Ground state of 14 particles with the logarithmic repulsion −ln r on a prolate spheroid

14 identical classical particles lie on the spheroid ρ² + (z/2)² = 1 (ρ is the distance from the z axis). Each of the 91 pairs adds v = −ln r, with r the straight-line distance. Enclose the lowest energy E₀ over all configurations.

Bounds are rounded outwards (lower ones down, upper ones up). Gaps come from the printed bounds.

The tangent in r² at r = 2.94 gives v ≥ −0.57841 − 0.057847r² (rounded outwards). All points lie in a ball of squared radius 4, so Σ_pairs r² ≤ 784, and E₀ ≥ −98.0. A regular 14-gon at ρ = 1 has the distances 0.445, 0.868, 1.247, 1.564, 1.802, 1.95, 2. Unrounded, they give v = 0.810, 0.142, −0.221, −0.447, −0.589, −0.668, −0.693, so E₀ ≤ −18.4.

The best of 600 numerical descents (point group D2h), with its particles grouped by place on the meridian, and with distances and energies from the unrounded positions:
particles | ρ | z | azimuths φ (°) | nearest r | Σv within
2 | 0.287 | 1.916 | 0 180 | 0.574 | 0.554
2 | 0.654 | 1.512 | 90 270 | 0.821 | −0.269
2 | 0.901 | 0.867 | 0 180 | 1.215 | −0.589
2 | 1 | 0 | 90 270 | 1.551 | −0.693
2 | 0.901 | −0.867 | 0 180 | 1.215 | −0.589
2 | 0.654 | −1.512 | 90 270 | 0.821 | −0.269
2 | 0.287 | −1.916 | 0 180 | 0.574 | 0.554
Pairs between rows add −57.344. The total, verified and rounded up, gives E₀ ≤ −58.645.

Let K(x, x′) = Σ_m K_m(s, s′) cos m(φ − φ′), s being the place on the meridian. If each K_m is a positive semidefinite form in a few functions of s, then Σ_ij K, with i = j included, is a sum of squares. Subtracting it and sharing the one-body terms among the pairs gives E₀ ≥ 91 min [v − 2K(x, x′) + W(x) + W(x′)] with W = −K(x, x)/13. With functions adapted to the trial configuration above, a semidefinite program picks K at sampled positions, and the minimum is then bounded rigorously on small cells that cover all positions. Its dual, the relaxed optimum, is a pair distribution that no configuration need have. The table gives its (uncertified) particle count and mean z in zones cut midway between the rows above. Gaps are relative to 14a|v′(a)| = 14.0, with a = 0.821 the median nearest distance.
functions for m = 0, 1, … | relaxed optimum | lower bound | gap | seconds
5 2 | 3.35 at 1.87, 0.99 at 1.55, 1.33 at 0.97, 2.68 at −0.01, 1.31 at −0.97, 0.98 at −1.55, 3.36 at −1.86 | −63.12 | 32% | 3.4
6 4 2 | 2.55 at 2, 1.78 at 1.37, 2.3 at 0.69, 0.76 at ≈0, 2.21 at −0.68, 1.86 at −1.36, 2.54 at −2 | −60.59 | 14% | 3.8
8 6 5 3 | 1.94 at 2, 2.21 at 1.46, 1.79 at 0.85, 2.17 at −0.01, 1.74 at −0.87, 2.19 at −1.45, 1.96 at −2 | −59.201 | 4.0% | 4.1
11 9 8 6 4 2 | 1.47 at 1.96, 2.88 at 1.51, 1.68 at 0.74, 1.97 at −0.01, 1.68 at −0.75, 2.85 at −1.51, 1.47 at −1.96 | −58.726 | 0.58% | 5.7
13 12 12 10 8 7 5 3 1 | 2.06 at 1.89, 2.08 at 1.5, 1.96 at 0.8, 1.8 at ≈0, 1.96 at −0.8, 2.06 at −1.49, 2.08 at −1.89 | −58.672 | 0.19% | 14

Of the best kernel's gap of 0.027 (with shares from unrounded values), 14% is the trial's Σ_ij K, led by m = 2 (10%) and m = 0 (4%). Passing from sampled positions to whole cells loses 52%, and the rest is pairs above the minimum.

The number n of particles with |z| < 2 cos(7π/16) ≈ 0.39 is 2 in the trial and 1.68 in the best kernel's relaxed optimum. Adding up the table's zones by their means would give 1.80, but the cut runs through a zone. Once n is fixed, pairs with two, one or no particles there can have separate minima. For n = 2 a new kernel gives 1 × (−0.6445471) + 24 × (−0.644643) + 66 × (−0.6447422) ≥ −58.669. One more kernel is made for n = 0 to 1 together and one for n = 3 to 14 together (41 s in all), and each n takes the best bound from any kernel, the earlier ones included:
n | E, at least
0 | −58.668
1 | −58.670
2 | −58.669
3 | −58.666
4 | −58.656
5 | −58.648
6 to 14 | −58.639
Bounds above −58.645 rule out all but n = 0 to 5 for a ground state. In all, −58.670 ≤ E₀ ≤ −58.645, a gap of 0.18% against the tangent's 281%.